A ladder of bounds on the lowest ¹A₁g, ³E₁u and ¹E₁u levels of H₇⁵⁺ (centred hexagon, R = 2 bohr)

Two electrons move in the continuum around fixed nuclei: H(2), H(3), H(4), H(5), H(6) and H(7) go round a regular hexagon, at a distance R from H(1) at its centre, where R = 2. In atomic units Ĥ = h₁ + h₂ + 1/r₁₂, with h = −∇²/2 − 1/r_H(1) − 1/r_H(2) − 1/r_H(3) − 1/r_H(4) − 1/r_H(5) − 1/r_H(6) − 1/r_H(7). Energies omit the nuclear repulsion, 12·1/2 + 6·1/3.464 + 3·1/4 ≈ 8.482. The point group is D6h, with H(1) at (0, 0, 0) and H(2) at (2.00, 0, 0) and the others placed by symmetry. In each of the sectors ¹A₁g (totally symmetric), ³E₁u (transforming like x) and ¹E₁u, the levels are E₀ ≤ E₁ ≤ …, with each multiplet counted once. Enclose E₀.

Bounds are rounded outwards (lower ones and ρ down, upper ones up). Percentage gaps come from the printed numbers.

The simplest bound unites the centres. With the hydrogen-like g_A = −∇²/2 − 7/r_A, h = (1/7)g_H(1) + (1/7)g_H(2) + (1/7)g_H(3) + (1/7)g_H(4) + (1/7)g_H(5) + (1/7)g_H(6) + (1/7)g_H(7), so dropping the repulsion and filling each g's shells gives at least −49 for singlets (1s²) and −30.625 for triplets (1s 2s). The states of h below −1.22 are counted by the eigenvalues above 1 of its Birman–Schwinger kernel. Expanding that in 1428 Sturmians, with a bound on the rest, shows that eigenvalue number 24 is at most 0.977, so there are only 23: 4×a₁g + 3×e₁u + 2×e₂g + 3×a₂u + b₁u + e₁g + b₂u + e₂u. Gaussian orbitals |i⟩ approximate those, and e₁g + a₁g + b₁u + e₁u + b₂u more allow for correlation. Bounds on their residuals prove h ≥ Σ eᵢ|i⟩⟨i| − 1.22(1 − P), where P projects on all 30. These are the main ones used below, with their radius about the centre of charge, their mean inverse distance from each kind of centre (which shows where they sit) and their e:

orbital | √⟨r²⟩ | ⟨1/r_H(1)⟩ | ⟨1/r_H(2)⟩ | e
1a₁g | 1.43 | 1.09 | 0.52 | −3.502
1e₁u | 2.01 | 0.59 | 0.54 | −2.905
2a₁g | 2.17 | 0.89 | 0.50 | −2.423
1e₂g | 2.31 | 0.49 | 0.53 | −2.368
3a₁g | 2.8 | 0.45 | 0.35 | −1.729
2e₁u | 3.2 | 0.47 | 0.37 | −1.646

¹A₁g has 5·6/2 (a₁g⊗a₁g) + 4·5/2 (e₁u⊗e₁u) + 2·3/2 (e₂g⊗e₂g) + 3·4/2 (a₂u⊗a₂u) + 2·3/2 (b₁u⊗b₁u) + 2·3/2 (e₁g⊗e₁g) + 2·3/2 (b₂u⊗b₂u) + 1·2/2 (e₂u⊗e₂u) = 44 configurations. ³E₁u has 5·4 (a₁g⊗e₁u) + 4·2 (e₁u⊗e₂g) + 2·2 (e₂g⊗b₁u) + 2·2 (e₂g⊗b₂u) + 3·2 (a₂u⊗e₁g) + 2·1 (e₁g⊗e₂u) = 44 configurations. ¹E₁u has 5·4 (a₁g⊗e₁u) + 4·2 (e₁u⊗e₂g) + 2·2 (e₂g⊗b₁u) + 2·2 (e₂g⊗b₂u) + 3·2 (a₂u⊗e₁g) + 2·1 (e₁g⊗e₂u) = 44 configurations. Without repulsion a configuration has its bare energy, the sum of its e. A state with an electron outside P is only known to lie above −3.502 − 1.22 = −4.722, a ceiling on every bound from these orbitals. Bazley's projection restores part of the repulsion: by Cauchy–Schwarz, 1/r₁₂ is at least the operator that is (Q r₁₂ Q)⁻¹ on a set Q of configurations and 0 elsewhere, so that replacement lowers every level.

Alone in Q, a configuration is lifted by 1/⟨r₁₂⟩, which is less than its true ⟨1/r₁₂⟩, while the others stay at their bare energies. The lowest few are:

sector | configuration | bare | ⟨r₁₂⟩ | bare + 1/⟨r₁₂⟩ | ⟨1/r₁₂⟩
¹A₁g | (1a₁g)² | −3.502 − 3.502 = −7.004 | 1.837 | −6.46 | 0.714
¹A₁g | 1a₁g 2a₁g | −3.502 − 2.423 = −5.925 | 2.264 | −5.48 | 0.685
¹A₁g | (1e₁u)² | −2.905 − 2.905 = −5.810 | 2.527 | −5.41 | 0.585
¹A₁g | 1a₁g 3a₁g | −3.502 − 1.729 = −5.231 | 2.907 | −4.89 | 0.421
³E₁u | 1a₁g 1e₁u | −3.502 − 2.905 = −6.407 | 2.630 | −6.03 | 0.434
³E₁u | 1e₁u 2a₁g | −2.905 − 2.423 = −5.328 | 3.019 | −5.00 | 0.408
³E₁u | 1e₁u 1e₂g | −2.905 − 2.368 = −5.273 | 2.849 | −4.92 | 0.418
³E₁u | 1a₁g 2e₁u | −3.502 − 1.646 = −5.148 | 3.218 | −4.84 | 0.379
¹E₁u | 1a₁g 1e₁u | −3.502 − 2.905 = −6.407 | 1.938 | −5.89 | 0.657
¹E₁u | 1e₁u 2a₁g | −2.905 − 2.423 = −5.328 | 2.394 | −4.91 | 0.543
¹E₁u | 1e₁u 1e₂g | −2.905 − 2.368 = −5.273 | 2.789 | −4.91 | 0.519
¹E₁u | 1a₁g 2e₁u | −3.502 − 1.646 = −5.148 | 3.171 | −4.83 | 0.450

With Q made of all configurations of the lowest orbitals (41 s in all), each sector's first two levels are bounded as follows:

orbitals | size of Q in ¹A₁g | E₀ ≥ | E₁ ≥ | size of Q in ³E₁u | E₀ ≥ | E₁ ≥ | size of Q in ¹E₁u | E₀ ≥ | E₁ ≥
1 | 1 | −6.460 | −5.925 | 0 | −6.407 | −5.328 | 0 | −6.407 | −5.328
3 | 2 | −6.442 | −5.925 | 1 | −6.027 | −5.328 | 1 | −5.891 | −5.328
4 | 4 | −6.420 | −5.459 | 2 | −6.015 | −5.273 | 2 | −5.891 | −5.273
6 | 5 | −6.419 | −5.456 | 3 | −6.010 | −5.148 | 3 | −5.874 | −5.148
8 | 7 | −6.415 | −5.455 | 4 | −6.010 | −5.148 | 4 | −5.872 | −5.148
13 | 13 | −6.409 | −5.441 | 10 | −6.002 | −4.966 | 10 | −5.853 | −4.964
23 | 29 | −6.406 | −5.428 | 26 | −6.001 | −4.960 | 26 | −5.850 | −4.959
26 | 36 | −6.402 | −5.424 | 33 | −6.000 | −4.960 | 33 | −5.848 | −4.958
30 | 44 | −6.399 | −5.414 | 44 | −5.998 | −4.953 | 44 | −5.840 | −4.955

For a normalized ψ of K symmetrized correlated Gaussians, λ = ⟨Ĥ⟩ is an upper bound and r = (Ĥ − λ)ψ is the residual. If λ < ρ ≤ E₁, then (Ĥ − E₀)(Ĥ − ρ) ≥ 0, which gives Temple's E₀ ≥ λ − ‖r‖²/(ρ − λ). Even with half its kinetic energy, h is certified to stay above −4.3. So with T the electrons' kinetic energy and any s > 0, Ĥ + c ≥ (T + s)/2 for c = 8.6 + s/2. Dividing the product by Ĥ + c discounts the residual's short wavelengths, and gives the weighted bound E₀ ≥ λ − μ(ρ + c)/(ρ − λ) for a certified μ ≥ 2⟨r|(T + s)⁻¹|r⟩. Both norms are rounded up far enough to cover the rounding of λ.

¹A₁g has ρ = −5.414, s = 1 and c = 9.1:

K | λ | ‖r‖² | μ | Temple's bound | weighted bound | seconds
1 | −6.256 | 1.08 | 0.226 | −7.54 | −7.246 | 0.1
2 | −6.323 | 1.02 | 0.124 | −7.45 | −6.826 | 0.2
4 | −6.359 | 0.704 | 0.0434 | −7.104 | −6.529 | 0.7
8 | −6.3723 | 0.426 | 0.0119 | −6.817 | −6.4181 | 1.7
16 | −6.37637 | 0.243 | 0.00260 | −6.629 | −6.38633 | 4.5
32 | −6.37722 | 0.111 | 0.000491 | −6.493 | −6.37910 | 13
64 | −6.377380 | 0.0442 | 4.77×10⁻⁵ | −6.4233 | −6.377563 | 51

In the last row ρ − λ = 0.963380, so the weighted bound subtracts 4.77×10⁻⁵·3.686/0.963380 ≤ 0.000183.

³E₁u has ρ = −4.953, s = 2 and c = 9.6:

K | λ | ‖r‖² | μ | Temple's bound | weighted bound | seconds
1 | −5.866 | 1.04 | 0.188 | −7.01 | −6.823 | 0.1
2 | −5.922 | 0.875 | 0.107 | −6.825 | −6.436 | 0.2
4 | −5.968 | 0.718 | 0.0409 | −6.676 | −6.156 | 0.6
8 | −5.9837 | 0.404 | 0.0129 | −6.376 | −6.0419 | 1.4
16 | −5.9886 | 0.245 | 0.00379 | −6.226 | −6.0057 | 4.3
32 | −5.98997 | 0.145 | 0.000682 | −6.130 | −5.99303 | 13
64 | −5.990206 | 0.0542 | 9.52×10⁻⁵ | −6.0425 | −5.990633 | 49

In the last row ρ − λ = 1.037206, so the weighted bound subtracts 9.52×10⁻⁵·4.647/1.037206 ≤ 0.000427.

¹E₁u has ρ = −4.955, s = 2 and c = 9.6:

K | λ | ‖r‖² | μ | Temple's bound | weighted bound | seconds
1 | −5.668 | 1.16 | 0.221 | −7.30 | −7.108 | 0.1
2 | −5.717 | 1.10 | 0.161 | −7.17 | −6.699 | 0.2
4 | −5.782 | 0.920 | 0.0683 | −6.90 | −6.166 | 0.6
8 | −5.804 | 0.593 | 0.0216 | −6.503 | −5.923 | 1.4
16 | −5.8134 | 0.297 | 0.00549 | −6.160 | −5.8432 | 3.8
32 | −5.81547 | 0.155 | 0.00107 | −5.996 | −5.82125 | 10
64 | −5.815865 | 0.0723 | 0.000149 | −5.8999 | −5.816669 | 47

In the last row ρ − λ = 0.860865, so the weighted bound subtracts 0.000149·4.645/0.860865 ≤ 0.000804.

Here are the lower bounds together. In brackets is each one's gap to the best upper bound, relative to the ionization energy (the ion's ground energy, from a separate trial function, less this level's upper bound: −3.500 + 6.377 = 2.877 for ¹A₁g, −3.500 + 5.990 = 2.490 for ³E₁u, −3.500 + 5.815 = 2.315 for ¹E₁u).

method | ¹A₁g | ³E₁u | ¹E₁u
united centres | −49 (1481%) | −30.625 (989%) | −49 (1865%)
bare | −7.004 (22%) | −6.407 (17%) | −6.407 (26%)
Bazley, one configuration | −6.460 (2.9%) | −6.027 (1.5%) | −5.891 (3.2%)
Bazley, 30 orbitals | −6.399 (0.75%) | −5.998 (0.31%) | −5.840 (1.0%)
Temple | −6.4233 (1.6%) | −6.0425 (2.1%) | −5.8999 (3.6%)
weighted | −6.377563 (0.0064%) | −5.990633 (0.017%) | −5.816669 (0.035%)
E₀ ∈ | [−6.377563, −6.377380] | [−5.990633, −5.990206] | [−5.816669, −5.815865]

³E₁u − ¹A₁g is in [0.386747, 0.387357], and the first row whose bound on ³E₁u proves that order is "Bazley, one configuration". ¹E₁u − ¹A₁g is in [0.560711, 0.561698], and the first row whose bound on ¹E₁u proves that order is "Bazley, one configuration". Adding at least 8.482 for the centres puts ¹A₁g above 2.104, at least 3.104 above separated ground-state H + H + H⁺ + H⁺ + H⁺ + H⁺ + H⁺ (−1/2 − 1/2 = −1). Adding at least 8.482 for the centres puts ³E₁u above 2.491, at least 3.491 above separated ground-state H + H + H⁺ + H⁺ + H⁺ + H⁺ + H⁺. The lowest triplet is ³E₁u, as the same methods give ³A₁g ≥ −5.496, ³E₂g ≥ −5.460, ³A₂g ≥ −5.414 and at least −5.363 in every other sector. The last trial functions have these means, which are not bounds (Σ runs over the electrons, and equivalent centres are averaged):

state | kinetic energy | r₁₂ | 1/r₁₂ | Σ1/r_H(1) | Σ1/r_H(2)
¹A₁g | 1.216 | 2.26 | 0.548 | 1.879 | 1.044
³E₁u | 1.524 | 2.84 | 0.396 | 1.557 | 1.059
¹E₁u | 1.548 | 2.28 | 0.530 | 1.621 | 1.046